Onsager's bound for 48 fermions with twelve internal states around a charge 48

In atomic units and in the continuum, 48 fermions of unit mass, each with twelve internal states, around a fixed charge 48 have H = Σ (pᵢ²/2 − 48/rᵢ) + Σ 1/rᵢⱼ, with 1128 pairs. Bound the lowest energy E.

Final and intermediate bounds are rounded outwards (lower ones down, upper ones up), with their coefficients rounded in the safe direction. Gaps and percentages come from the printed numbers.

1. Bare shells. The repulsion is positive and can be dropped. The levels −1152/n², with 12n² places each, fill as 12, 36, so E ≥ −1152·(12 + 36/4) ≥ −24200.

2. Screened shells. Let v = δ/(e^(δr) − 1). Lowering the centrifugal 1/r² to v² + δv makes −48v solvable (Eckart), with levels −(48/n − nδ/2)²/2 for all ℓ < n. Once n²δ ≥ 96 a level counts as 0, which is higher. Their filled sum is at least
S = −6(48 − δ/2)² − 18(24 − δ)² = −24192 + 1152δ − 39δ²/2.
A cloud with potential Q(1/r − v) turns p²/2 − 48/r into Q/48 of the screened operator plus 1 − Q/48 of the bare one, and each is filled separately.

3. One kernel for everything. The kernel w = 1/r − v has a positive Fourier transform (Mathieu's inequality), and w(0) = δ/2. So the w-energy of 48 unit charges and a central −Q, self-energies included, isn't negative: Σ 1/rᵢⱼ ≥ QΣ w(rᵢ) − (48 + Q²)δ/4. Here and below, the rows show the best Q from a scan of integers, and a few others.
Q = 24: E ≥ (1/2)S − (1/2)·24200 − (48/4 + 576/4)δ ≥ −24200 + 420δ − 9.75δ², at least −19680 for δ = 22.
Q = 32: E ≥ (2/3)S − (1/3)·24200 − (48/4 + 1024/4)δ ≥ −24200 + 500δ − 13δ², at least −19400 for δ = 19.
Q = 48: E ≥ S − (48/4 + 2304/4)δ ≥ −24200 + 564δ − 19.5δ², at least −20130 for δ = 14.

4. Onsager's inequality. The kernel (1 − e^(−μr))/r < 1/r is positive definite, and completing its square about a potential u(r)/r with u(0) = 0 gives Σ 1/rᵢⱼ ≥ Σ u(rᵢ)/rᵢ − ½∫(u′² + u″²/μ²)dr − 24μ. For u = Q(1 − rv) the integral term is Q²(δ + δ³/(5μ²))(15 − π²)/36, and (15 − π²)/36 < 1/7. The best μ/δ is near (Q²/420)^(1/3).
Q = 24, μ = 1.1δ: E ≥ (1/2)S − (1/2)·24200 − (576/7 + 576/(35·1.1²) + 48·1.1/2)δ ≥ −24200 + 453.7δ − 9.75δ², at least −18930 for δ = 23.
Q = 36, μ = 1.5δ: E ≥ (3/4)S − (1/4)·24200 − (1296/7 + 1296/(35·1.5²) + 48·1.5/2)δ ≥ −24200 + 626.4δ − 14.63δ², at least −17500 for δ = 21.
Q = 48, μ = 1.8δ: E ≥ S − (2304/7 + 2304/(35·1.8²) + 48·1.8/2)δ ≥ −24200 + 759.3δ − 19.5δ², at least −16820 for δ = 19.

5. A trial state. For this bound, take the filling 1s¹² 2p³⁶, which needn't be the atom's own. Average over determinants and drop exchange. By Newton's theorem each pair repels by at most ⟨1/r⟩ of its later member, so each subshell sees a point charge Z* and can be hydrogenic. Within a nodeless one there is a further factor 1 − C(4n, 2n)/16ⁿ, at most 5/8 for 1s and 0.73 for 2p.
1s¹²: Z* = 48 − 5.5·5/8 = 44.5625, energy −12·44.5625²/2 ≤ −11914
2p³⁶: Z* = 48 − 12 − 17.5·0.73 = 23.225, energy −36·23.225²/8 ≤ −2427
The sum is −14341, and rounding up, E ≤ −14340.

Result: −16820 ≤ E ≤ −14340. Relative to the trial state's total binding, 14340, the gaps are 68.8% (no repulsion), 35.3% (Onsager, one kernel) and 17.3% (Onsager). Screening with Q = 48 closes 74.8% of the first gap.

Uncertified slack: at Q = 48 and δ = 19 the true one-particle levels are 1s¹² −741, 2s¹² −13, with 24 left near zero. They sum to about −9048, against S ≈ −9343, so step 2 loses 295. A numerical mean field with exchange gives −14745, which is 405 below the trial bound. That leaves 1780 of the gap 2480 to Onsager's step and that estimate's own error.

Second case. 48 fermions of unit mass, each with twelve internal states, around a fixed charge 52 have H = Σ (pᵢ²/2 − 52/rᵢ) + Σ 1/rᵢⱼ, with 1128 pairs.

1. Bare shells. The levels −1352/n², with 12n² places each, fill as 12, 36, so E ≥ −1352·(12 + 36/4) ≥ −28400.

2. Screened shells. Their filled sum is at least
S = −6(52 − δ/2)² − 18(26 − δ)² = −28392 + 1248δ − 39δ²/2.

3. One kernel for everything.
Q = 24: E ≥ (6/13)S − (7/13)·28400 − (48/4 + 576/4)δ ≥ −28400 + 420δ − 9δ², at least −23510 for δ = 23.
Q = 32: E ≥ (8/13)S − (5/13)·28400 − (48/4 + 1024/4)δ ≥ −28400 + 500δ − 12δ², at least −23200 for δ = 21.
Q = 48: E ≥ (12/13)S − (1/13)·28400 − (48/4 + 2304/4)δ ≥ −28400 + 564δ − 18δ², at least −23990 for δ = 16.

4. Onsager's inequality. The kernel (1 − e^(−μr))/r < 1/r is positive definite, and completing its square about a potential u(r)/r with u(0) = 0 gives Σ 1/rᵢⱼ ≥ Σ u(rᵢ)/rᵢ − ½∫(u′² + u″²/μ²)dr − 24μ. The best μ/δ is near (Q²/420)^(1/3).
Q = 24, μ = 1.1δ: E ≥ (6/13)S − (7/13)·28400 − (576/7 + 576/(35·1.1²) + 48·1.1/2)δ ≥ −28400 + 453.7δ − 9δ², at least −22690 for δ = 25.
Q = 36, μ = 1.5δ: E ≥ (9/13)S − (4/13)·28400 − (1296/7 + 1296/(35·1.5²) + 48·1.5/2)δ ≥ −28400 + 626.4δ − 13.5δ², at least −21140 for δ = 23.
Q = 48, μ = 1.8δ: E ≥ (12/13)S − (1/13)·28400 − (2304/7 + 2304/(35·1.8²) + 48·1.8/2)δ ≥ −28400 + 759.3δ − 18δ², at least −20400 for δ = 21.
Q = 52, μ = 1.9δ: E ≥ S − (2704/7 + 2704/(35·1.9²) + 48·1.9/2)δ ≥ −28400 + 794.7δ − 19.5δ², at least −20310 for δ = 20.

5. A trial state.
1s¹²: Z* = 52 − 5.5·5/8 = 48.5625, energy −12·48.5625²/2 ≤ −14149
2p³⁶: Z* = 52 − 12 − 17.5·0.73 = 27.225, energy −36·27.225²/8 ≤ −3335
The sum is −17484, and rounding up, E ≤ −17480.

Result: −20310 ≤ E ≤ −17480. Relative to the trial state's total binding, 17480, the gaps are 62.5% (no repulsion), 32.7% (Onsager, one kernel) and 16.2% (Onsager). Screening with Q = 52 closes 74.1% of the first gap.

Uncertified slack: at Q = 52 and δ = 20 the true one-particle levels are 1s¹² −882, 2s¹² −18, with 24 left near zero. They sum to about −10800, against S ≈ −11232, so step 2 loses 432. A numerical mean field with exchange gives −17943, which is 463 below the trial bound. That leaves 1935 of the gap 2830 to Onsager's step and that estimate's own error.